Spectral gap of a quantum graph with 13 vertices and 15 wires

The wires are AB, AJ, BH, CI, DK, EG, FL, IM of length 1; AD, BC, CF, DE, EF, EH, HI of length 3. The Hamiltonian is −d²/dx², with ψ continuous and outgoing slopes that add up to zero at each vertex, so λ₁ = 0. Bound the gap λ₂. Then enclose the next levels.

Bounds are rounded outwards (lower ones down, upper ones up). Percentages and ratios come from the printed bounds.

Cutting AJ, DK, EG, FL or IM disconnects the graph, so rearrangement compares it only with an interval of the same length 29 (Nicaise): λ₂ ≥ π²/841 ≥ 0.0117.

From above, take ψ linear on each wire, with A = 4, B = 0, C = −7, D = 10, E = 3, F = −5, G = 3, H = −1, I = −7, J = 4, K = 11, L = −6, M = −8.

wire | ℓ | ∫ψ′² | ∫ψ | ∫ψ²
AB | 1 | 16 | 2 | 16/3
AD | 3 | 12 | 21 | 156
AJ | 1 | 0 | 4 | 16
BC | 3 | 49/3 | −21/2 | 49
BH | 1 | 1 | −1/2 | 1/3
CF | 3 | 4/3 | −18 | 109
CI | 1 | 0 | −7 | 49
DE | 3 | 49/3 | 39/2 | 139
DK | 1 | 1 | 21/2 | 331/3
EF | 3 | 64/3 | −3 | 19
EG | 1 | 0 | 3 | 9
EH | 3 | 16/3 | 3 | 7
FL | 1 | 1 | −11/2 | 91/3
HI | 3 | 12 | −12 | 57
IM | 1 | 1 | −15/2 | 169/3
all | 29 | 314/3 | −1 | 2438/3

With its mean removed, λ₂ ≤ (314/3)/(2438/3 − (−1)²/29) = 9106/70699 ≤ 0.1288.

On all such functions, ∫ψ′² − 0.126∫ψ² has the diagonal (2.123, 2.123, 1.373, 1.373, 1.58, 1.373, 0.958, 1.373, 2.123, 0.958, 0.958, 0.958, 0.958) and the off-diagonals −1.021 for ℓ = 1 and −0.3963 for ℓ = 3. Of its pivots 2.12, 1.63, 1.28, 1.27, 1.46, 1.14, 0.173, −0.218, 4.37, 0.711, 0.424, 0.113, 0.019, one is negative, so these functions' gap exceeds 0.126. The rest of a general ψ vanishes at the vertices, adds its energy without a cross term, and costs at least π²/9. By Cauchy–Schwarz, 1/λ₂ ≤ 1/0.126 + 9/π², so λ₂ ≥ 0.1130. Dividing the wires into equal elements, the same two arguments give:

length | nodes | lower | upper | width/upper | time
1 | 27 | 0.1194 | 0.1210 | 1.3% | 3 ms
1/2 | 56 | 0.11966 | 0.12004 | 0.32% | 5 ms
1/4 | 114 | 0.119716 | 0.119808 | 0.077% | 10 ms
1/8 | 230 | 0.119728 | 0.119752 | 0.020% | 40 ms

On a wire of length ℓ, a solution of energy k² is fixed by its end values, which allows an exact count. The number of levels below k² is Σ⌊kℓ/π⌋ plus the number of negative Gaussian pivots of the vertex matrix with diagonal Σ cot kℓ and off-diagonals −1/sin kℓ.

Here every kℓ is below π, so only the pivots count.

k | pivots, A to M | count
0.34602 | 6.14, 4.72, 3.67, 3.66, 4.17, 3.25, 0.480, −0.894, 10.5, 1.94, 1.20, 0.315, 0.00014 | 1
0.34603 | 6.14, 4.72, 3.67, 3.66, 4.17, 3.25, 0.480, −0.894, 10.5, 1.94, 1.20, 0.315, −0.00019 | 2

The count alone gives 0.1197298 ≤ λ₂ ≤ 0.1197368, and its lower bound is 10 times the first one.

The same count encloses the next levels, here beside Friedlander's lower bound (nπ/58)² and the levels ((n − 1)π/29)² of an interval, which are no bound in general.

n | Friedlander | interval | lower | upper
3 | 0.0264 | 0.0469 | 0.1535 | 0.1537
4 | 0.0469 | 0.106 | 0.2928 | 0.2929
5 | 0.0733 | 0.188 | 0.3748 | 0.3749
6 | 0.105 | 0.293 | 0.6279 | 0.6280
7 | 0.143 | 0.422 | 0.7506 | 0.7507
8 | 0.187 | 0.575 | 1.011 | 1.012
9 | 0.237 | 0.751 | 1.215 | 1.216
10 | 0.293 | 0.951 | 1.399 | 1.400
11 | 0.355 | 1.17 | 1.586 | 1.587
12 | 0.422 | 1.42 | 1.741 | 1.743